Is there a complete gap above band 2 of a rectangular lattice with plane group p2gg?

An atom in the infinite continuum has H = −∇² + V with

V = 3 cos x cos y + 4 sin 2x sin y.

The coordinates are the phases bᵢ·r of the cell's reciprocal basis, so ∇² = ∂x² + 2∂y², with energies in units of ħ²b₁²/2m. Reciprocal vectors G = (h, j) have integer entries, and |G|² = h² + 2j². Bound Δ = min E₃(k) − max E₂(k), over the whole Brillouin zone of the primitive cell.

Bounds are rounded outwards (lower ones down, upper ones up), and squared distances are rounded up. Percentages and bounds on Δ come from the printed numbers, unless marked “before rounding” or “by slope”.

Term by term V ≥ −(3×1 + 4×1) = −7, and subdividing the cell proves V ≥ v = −4.57. Treated as separate oscillators (uncertified), the wells give no gap above band 2, to the digits shown.

well at (in units of π) | per primitive cell | V | curvatures κ | quanta √(2κ) | lowest level
(0.77, 0.33) | 4 | −4.56 | 7.70, 16.3 | 3.92, 5.71 | 0.26

Symmetry and time reversal leave 1/4 of the zone, a quadrilateral with corners Γ = (0, 0), X = (1/2, 0), Y = (0, 1/2) and S = (1/2, 1/2), where |k|² ≤ 3/4. Plane waves up to a cutoff give upper bounds. On the rest H(k) ≥ d(G) = (|G| − |k|max)² − 4.57. If every d exceeds 0.2, subtracting Σ V|G⟩⟨G|V/(d − 0.2) over them (Schur) gives a lower matrix, whose levels below 0.2 are lower bounds at every k. Where a coarse search puts the edges, the two matrices give:

G² up to | waves | least d | E₂ at Γ | E₃ at Γ
4 | 11 | (√6 − 0.866)² − 4.57 ≈ −2.1 | ≤ −0.481, no lower bound | ≤ 0.268, no lower bound
11 | 27 | (√12 − 0.866)² − 4.57 ≈ 2.2 | [−1.296, −0.721] | [−0.256, −0.179]
22 | 51 | (√24 − 0.866)² − 4.57 ≈ 11.7 | [−0.8130, −0.8059] | [−0.205, −0.194]
44 | 101 | (√48 − 0.866)² − 4.57 ≈ 32.2 | [−0.809375, −0.809366] | [−0.199415, −0.199397]

With 101 waves, the symmetry points and corners show that Δ ≤ −0.199 + 0.81 = 0.611:

k | levels for V = 0 | lower bands, roughly | E₂ | E₃
Γ | 0, 1 (×2) | −1.20 | [−0.810, −0.809] | [−0.200, −0.199]
X | 1/4 (×2), 9/4 (×6) | −1.05 | [−1.050, −1.049] | [0.115, 0.116]
Y | 1/2 (×2), 3/2 (×4) | −0.98 | [−0.983, −0.982] | [−0.033, −0.032]
S | 3/4 (×4) | −0.98 | [−0.976, −0.975] | [−0.065, −0.064]

In between, use that H(k) − |k|² is affine in k. Cut the domain into six cells and freeze the two lowest states of each centre. Their top Ritz value is at least E₂ and convex in k, so the corners prove E₂ ≤ −0.723:

corners | top Ritz value there
Γ, (0, 1/4), (1/4, 1/4) | −0.723, −0.812, −0.848
Γ, (1/4, 0), (1/4, 1/4) | −0.733, −0.869, −0.840
(0, 1/4), Y, (1/4, 1/4) | −0.823, −0.893, −0.826
(1/4, 0), X, (1/4, 1/4) | −0.881, −1.010, −0.829
(1/4, 1/4), Y, S | −0.829, −0.870, −0.869
(1/4, 1/4), X, S | −0.876, −0.917, −0.806

For E₃, cut the domain afresh, and in each cell add to the lower matrix a large multiple of the projector on the centre's two lowest states. That has rank two, so the least eigenvalue μ is still at most E₃. For any point c, μ − |k − c|² is concave in k, so its least value at the corners bounds the whole cell. With rounded entries this gives E₃ ≥ −0.254:

corners | μ there | c | squared distance to c | least difference
Γ, (0, 1/4), (1/4, 1/4) | −0.221, −0.171, −0.123 | (0.03, 0.08) | 0.014, 0.059, 0.107 | −0.235
Γ, (1/4, 0), (1/4, 1/4) | −0.249, −0.098, −0.108 | (0.03, 0.03) | 0.003, 0.051, 0.146 | −0.254
(0, 1/4), Y, (1/4, 1/4) | −0.166, −0.086, −0.145 | (0.08, 0.3) | 0.012, 0.087, 0.034 | −0.179
(1/4, 0), X, (1/4, 1/4) | −0.093, 0.091, −0.128 | (0.25, 0.16) | 0.052, 0.114, 0.017 | −0.145
(1/4, 1/4), Y, S | −0.124, −0.102, −0.140 | (0.29, 0.43) | 0.067, 0.094, 0.054 | −0.196
(1/4, 1/4), X, S | −0.113, 0.052, −0.178 | (0.5, 0.36) | 0.087, 0.260, 0.040 | −0.218

Conversely, E₂ ≥ −0.809375 at Γ and E₃ ≤ −0.199397 there too, so Δ ≤ 0.609978. The slack is the distance to that, as a share of its size. Now bisect the worst cell repeatedly, each half keeping its parent's bound if that is better. Here the corner values and distances aren't rounded. For comparison, the last column uses only that √(E + 4.57) has slope at most 1 in k, with at least as many cells.

cells | max E₂ ≤ | min E₃ ≥ | Δ ≥ | slack | time | Δ ≥, by slope
2 + 2 | −0.501 | −0.474 | 0.027 | 96% | 17 ms | −3.235
6 + 6 | −0.723 | −0.251 | 0.472 | 23% | 69 ms | −1.418
24 + 24 | −0.80878 | −0.19956 | 0.60922 | 0.12% | 0.3 s | −0.410
100 + 100 | −0.809366 | −0.199415 | 0.609951 | 0.0044% | 1.4 s | 0.161

So 0.609951 ≤ Δ ≤ 0.609978, and the gap is complete. Before rounding, the cutoff's uncertainty in the two levels behind the upper bound makes up nearly all of this interval. Discarding the cells whose bounds rule them out puts the maximum within 0.045 of Γ and the minimum within 0.014 of Γ, up to symmetry.

The same proof at other depths gives:

V scaled by | max E₂ | min E₃ | Δ
0.25 | [0.803, 0.805] | [0.838, 0.840] | [0.033, 0.037]
0.5 | [0.349, 0.352] | [0.662, 0.664] | [0.310, 0.315]
0.75 | [−0.202, −0.201] | [0.282, 0.283] | [0.483, 0.485]
1 | [−0.809375, −0.809366] | [−0.199415, −0.199397] | [0.609951, 0.609978]